Twelve strictly correlated electrons in a Gaussian cloud with a dome-shaped core

In continuous three-dimensional space, twelve electrons have a density ρ that is the sum of a part ∝ (1 − r²/4)² for r < 2, holding 1.5, and a part ∝ exp(−r²/9), holding 10.5. Pairs at distance d repel with w = 1/d. V is the least mean repulsion of any plan, a joint distribution of the 12 positions with density ρ.

Bounds on V are rounded outwards (lower ones down, upper ones up), and percentages come from the printed numbers unless stated otherwise. Each ⟨1/r⟩_k is rounded up.

A simple plan puts electron k in the k-th concentric shell of unit charge, in a random direction. By Newton's theorem it sees the inner ones as central charges, so V ≤ Σ(k − 1)⟨1/r⟩_k ≤ 1·0.801 + 2·0.609 + 3·0.483 + 4·0.405 + 5·0.354 + 6·0.316 + 7·0.284 + 8·0.256 + 9·0.230 + 10·0.203 + 11·0.165 ≤ 18.8.

Upper bounds. The mean number N(r) within r is 1, 2, … at r = 1.06, 1.45, 1.86, 2.29, 2.66, 3.00, 3.35, 3.72, 4.13, 4.63, 5.35. Cut ρ into 2400 thin shells of equal weight, deal them into 200 equally likely configurations, optimize each one's angles and rotate it at random. Placing electrons at N(r) = t, 1 + t, 2 + t, … for 0 < t < 1 gives V ≤ 16.1225, the zigzag t, 2 − t, 2 + t, 4 − t, 4 + t, … gives 16.0814, and annealing the deal gives 16.0741 (11 s).

Lower bounds. Suppose w ≥ g = u(r) + u(r′) + Σ_{l≤L} K_l(r, r′) P_l(cos θ) at all radii and mutual angles θ, where each kernel K_l is positive semidefinite. Summed over all pairs and self-pairs, its term is a sum of squared multipole moments, which average at least those of ρ (zero for l > 0). So V ≥ 11∫ρu + ½∬ρρK₀ − ½Σ∫ρK_l(r, r). A semidefinite program finds g in 20 radial splines, and interval arithmetic checks it everywhere, lowering it slightly where needed. Gaps to the best plan are relative to its repulsion:
L | unknowns | V ≥ | gap | time | g at r = r′ = 3
0 | 210 | 12.1649 | 24% | 6 s | 0.167
1 | 420 | 15.4129 | 4.1% | 8 s | 0.234 + 0.095 cos θ
2 | 630 | 15.9168 | 0.98% | 10 s | 0.255 + 0.130 cos θ + 0.041 P₂
3 | 840 | 16.0527 | 0.13% | 12 s | 0.268 + 0.153 cos θ + 0.067 P₂ + 0.020 P₃
4 | 1050 | 16.0528 | 0.13% | 13 s | 0.268 + 0.152 cos θ + 0.066 P₂ + 0.020 P₃
Terms of g under 0.0005 in size are left out.

So 16.0528 ≤ V ≤ 16.0741. What follows is uncertified. In the best plan, multipole fluctuations account for 5% of the unrounded gap (l = 1), 9% (l = 2) and 4% (l = 3). The rest is any other l, w − g on the plan's pairs, and discretization.

The bound's derivative approximates the Kantorovich potential v = δV/δρ; a trap −v would balance the repulsion. The last three columns are averages over the best plan, for an electron at r and for the count within r:
r | N(r) | ρ | v − v(6.7) | r² × outward force | distance to nearest neighbour | count's variance
0.58 | 0.20 | 0.23 | 2.66 | 0.12 | 2.0 | 0.16
0.87 | 0.61 | 0.19 | 2.53 | 0.37 | 2.0 | 0.24
1.4 | 1.86 | 0.11 | 2.23 | 1.18 | 2.0 | 0.31
1.9 | 3.08 | 0.049 | 1.92 | 2.25 | 2.2 | 0.49
2.4 | 4.29 | 0.037 | 1.62 | 3.43 | 2.3 | 0.61
2.8 | 5.41 | 0.029 | 1.39 | 4.34 | 2.6 | 1.29
3.2 | 6.57 | 0.022 | 1.18 | 5.19 | 2.8 | 0.31
3.6 | 7.69 | 0.017 | 0.982 | 5.96 | 3.1 | 0.71
4.1 | 8.94 | 0.011 | 0.765 | 6.80 | 3.4 | 0.16
4.7 | 10.12 | 0.0060 | 0.540 | 7.68 | 3.8 | 0.18
5.8 | 11.39 | 0.0017 | 0.209 | 8.82 | 4.7 | 0.29
6.7 | 11.80 | 0.00048 | 0 | 9.41 | 5.2 | 0.16

How closely the rounded series for g follow w at r = r′ = 3 (rounded and not yet lowered, they can slightly exceed it):
θ | w | L = 1 | L = 2 | L = 4
15° | 1.277 | 0.326 | 0.417 | 0.490
30° | 0.644 | 0.316 | 0.393 | 0.447
45° | 0.436 | 0.301 | 0.357 | 0.388
60° | 0.333 | 0.282 | 0.315 | 0.327
75° | 0.274 | 0.259 | 0.272 | 0.274
90° | 0.236 | 0.234 | 0.235 | 0.235
105° | 0.210 | 0.209 | 0.205 | 0.209
120° | 0.192 | 0.187 | 0.185 | 0.193
150° | 0.173 | 0.152 | 0.168 | 0.171
180° | 0.167 | 0.139 | 0.166 | 0.162

Each program's dual is a relaxed pair distribution. In any plan 12 + 2⟨Σ_{i<j} P_l(cos θ)⟩ is a mean square, but these distributions need to keep it nonnegative only for l ≤ L:
l | L = 1 | L = 2 | L = 4 | plan
1 | 0.2 | 0.05 | 0.1 | 0.1
2 | −49 | 1.8 | 1.1 | 1.6
3 | 27 | −39 | 4 | 4
4 | 53 | 58 | 3 | 3
5 | −6 | 0.6 | 33 | 32
6 | −15 | 36 | 12 | 14

Some of the plan's configurations, as radii and angles from the outermost, with their repulsion before rounding:
6.8 at 0°, 5.1 at 160°, 4.2 at 107°, 3.9 at 85°, 3.9 at 85°, 2.7 at 58°, 2.7 at 58°, 2.2 at 131°, 2.2 at 131°, 1.9 at 32°, 1.5 at 116°, 0.46 at 76°: repulsion 16.0
6.6 at 0°, 5.0 at 146°, 4.4 at 115°, 3.6 at 79°, 3.6 at 78°, 2.9 at 63°, 2.9 at 63°, 2.4 at 133°, 2.4 at 132°, 1.7 at 19°, 1.3 at 112°, 0.67 at 94°: repulsion 16.1
5.8 at 0°, 4.9 at 157°, 4.1 at 112°, 3.9 at 76°, 3.9 at 76°, 3.4 at 129°, 2.7 at 55°, 2.6 at 59°, 2.0 at 115°, 1.7 at 126°, 1.2 at 31°, 0.81 at 116°: repulsion 16.1
5.3 at 0°, 4.9 at 136°, 4.6 at 125°, 4.1 at 134°, 3.3 at 71°, 3.1 at 65°, 3.0 at 68°, 2.8 at 60°, 1.8 at 112°, 1.5 at 125°, 1.3 at 125°, 0.92 at 10°: repulsion 16.2
5.6 at 0°, 4.9 at 144°, 4.3 at 120°, 3.9 at 133°, 3.5 at 73°, 3.4 at 68°, 2.9 at 66°, 2.7 at 57°, 1.8 at 111°, 1.6 at 125°, 1.1 at 123°, 1.0 at 18°: repulsion 16.1